A lower bound from overlapping impurity models for a 14-site piece of the square lattice in the Hubbard model

The sites, with one orbital each, lie on a square grid:

 1   2   3   4
     5   6   7   8
     9  10      11
        12  13  14

The 17 nearest-neighbour bonds are 1–2–3–4, 5–6–7–8, 9–10, 12–13–14, 2–5, 3–6, 4–7, 5–9, 6–10, 8–11, 10–12 and 11–14. The Hamiltonian is H = −Σ tᵢⱼhᵢⱼ + U Σ nᵢ↑nᵢ↓, where hᵢⱼ = Σσ (c†ᵢσ cⱼσ + h.c.) hops along a bond. The hopping tᵢⱼ is 2 on 3–6 and 5–6, and 1 on the other bonds, with U = 2.

We bound E₀, the lowest energy of this finite lattice model with eight electrons, by writing H as small impurity models plus free electrons.

Bounds are rounded outwards (lower ones down, upper ones up, after a tiny safety margin that can shift even round values). Gaps and their percentages come from the printed numbers.

The one-electron levels are ±3.708, ±1.849, ±1.732, ±1.222, ±1, ±0.585 and 0 (twice), so eight free electrons close a shell below a gap of 0.222. The best determinant found, which breaks spin symmetry with |n↑ − n↓| up to 0.13, gives −14.649 and a matrix-product state of bond dimension 320 gives E₀ ≤ −15.134. The difference, 0.485, serves as the correlation energy.

Let P be the spin-summed density matrix of free electrons at a temperature τ. For τ = 0.5, the best of seven tried for single sites, the chemical potential is −1.15 and the occupations, each rounded from its full value, are 1.99, 1.60, 1.52, 1.07, 0.85, 0.49, 0.18 (×2), 0.06, 0.03, 0.02, 0.01 and under 0.01 (×2). In P, site i is tied to just one other orbital, its bath fᵢ ∝ Σ Pᵢⱼcⱼ over j ≠ i. Since 2n↑n↓ = (n − 1)² + (n − 1), we take from H, for each site, the two-orbital piece (nᵢ − 1)² − vΣσ(c†ᵢσfᵢσ + h.c.) + a(nᵢ − 1) + b(Σσ f†ᵢσfᵢσ − 1), with fᵢ normalized. What remains has no interaction, and the lowest energies of all the parts add up to a lower bound, although the fᵢ overlap. A piece's lowest energy is taken over all electron numbers. Below, fᵢ is row i of 100P, rounded and without its smallest entries, for the first of the equivalent sites; v, a and b are tuned; and the slack is the piece's mean in the symmetry-averaged trial state less its bound.

sites | fᵢ ∝ | v | a | b | energy ≥ | slack
1 | 40c₂ + 8c₃ + 8c₅ − 7c₇ − 7c₁₀ − 4c₆ | 0.18 | 1.23 | 0.08 | −0.3501 | 0.048
2 | 40c₁ + 30c₃ + 30c₅ + 19c₆ − 8c₇ − 8c₁₀ − 6c₈ − 6c₁₂ | 0.32 | 1.08 | 0.18 | −0.4556 | 0.110
3, 5 | 54c₆ + 33c₄ + 30c₂ + 23c₅ + 20c₇ − 9c₉ + 8c₁ − 4c₁₁ − 4c₁₂ − 3c₈ | 0.48 | 1.22 | 0.29 | −0.7409 | 0.051
4, 9 | 38c₇ + 33c₃ + 18c₆ + 14c₈ − 13c₉ − 9c₅ − 6c₁₀ − 3c₁₂ | 0.36 | 1.38 | 0.18 | −0.6574 | 0.035
6 | 54c₃ + 54c₅ + 27c₇ + 27c₁₀ + 19c₂ + 18c₄ + 18c₉ − 4c₁ + 4c₈ + 4c₁₂ − 3c₁₄ | 0.76 | 1.25 | 0.52 | −1.1882 | 0.047
7, 10 | 41c₈ + 38c₄ + 27c₆ + 20c₃ + 16c₁₁ − 8c₂ − 7c₁ − 6c₉ − 4c₁₃ − 3c₁₂ | 0.46 | 1.21 | 0.28 | −0.7064 | 0.067
8, 12 | 43c₁₁ + 41c₇ + 17c₁₄ + 14c₄ − 6c₂ − 4c₅ + 4c₆ − 4c₁₂ − 3c₃ − 3c₉ − 3c₁₀ | 0.53 | 1.42 | 0.31 | −0.8989 | 0.021
11, 13 | 43c₈ + 43c₁₄ + 17c₁₃ + 16c₇ − 4c₃ − 4c₁₀ | 0.52 | 1.34 | 0.32 | −0.8501 | 0.038
14 | 43c₁₁ + 43c₁₃ + 17c₈ + 17c₁₂ − 3c₆ | 0.42 | 1.13 | 0.25 | −0.6188 | 0.066

The 14 pieces add up to at least −10.3201. H's one-body matrix less theirs has eigenvalues e = −4.076, −2.340, −2.280, −1.970, −1.968, −1.966, −1.965, −1.885, −1.484, −1.327, −0.731, −0.486, −0.413 and 1.270, and the remainder is Σ e(n − 1) over those orbitals, plus (U/2)(8 − 14) = −6. With 8 electrons Σ e(n − 1) is at least 0.288, so E₀ ≥ −6 + 0.288 − 10.3201 = −16.0321. The 14 pieces' slacks add up to 0.695, which is 77% of the 0.8981 between this and the upper bound. The pieces take so much hopping that the gap at the Fermi level shrinks from 0.222 to almost nothing in the remainder.

With P unrounded, τ sets how far the baths reach. A piece can also be a bond with its baths (orthogonalized to it and each other), any one-body terms and tuned shares of U. Each bound is found and verified in about 0.2 s for sites and 1.0 s for bonds, and gaps are shares of the correlation energy.

τ | neighbours' share of Σ Pᵢⱼ², i ≠ j | E₀ ≥ from 14 sites | gap | E₀ ≥ from 17 bonds | gap
0.1 | 69% | −16.117 | 203% | −15.653 | 107%
0.2 | 73% | −16.067 | 192% | −15.696 | 116%
0.3 | 77% | −16.005 | 180% | −15.714 | 120%
0.5 | 84% | −16.000 | 179% | −15.703 | 117%
0.7 | 88% | −16.080 | 195% | −15.691 | 115%
1 | 91% | −16.188 | 217% | −15.705 | 118%
2 | 96% | −16.289 | 238% | −15.777 | 133%

Without baths, the bounds and gaps are −17.022 (389%) for sites, −16.795 (342%) for bonds, −16.293 (239%) for triples and −15.964 (171%) for connected sets of four. At best, −15.653 ≤ E₀ ≤ −15.134. At other U, the best of those temperatures give:

U | best determinant | E₀ ≤ | τ | E₀ ≥ from sites | gap | τ | E₀ ≥ from bonds | gap
0.5 | −16.4215 | −16.4554 | 0.1 | −16.6427 | 553% | 0.1 | −16.5650 | 323%
1 | −15.826 | −15.957 | 0.3 | −16.412 | 347% | 0.1 | −16.206 | 190%
4 | −12.773 | −13.987 | 0.5 | −15.481 | 123% | 1 | −14.946 | 79%
8 | −10.947 | −12.770 | 0.7 | −15.030 | 124% | 1 | −14.157 | 76%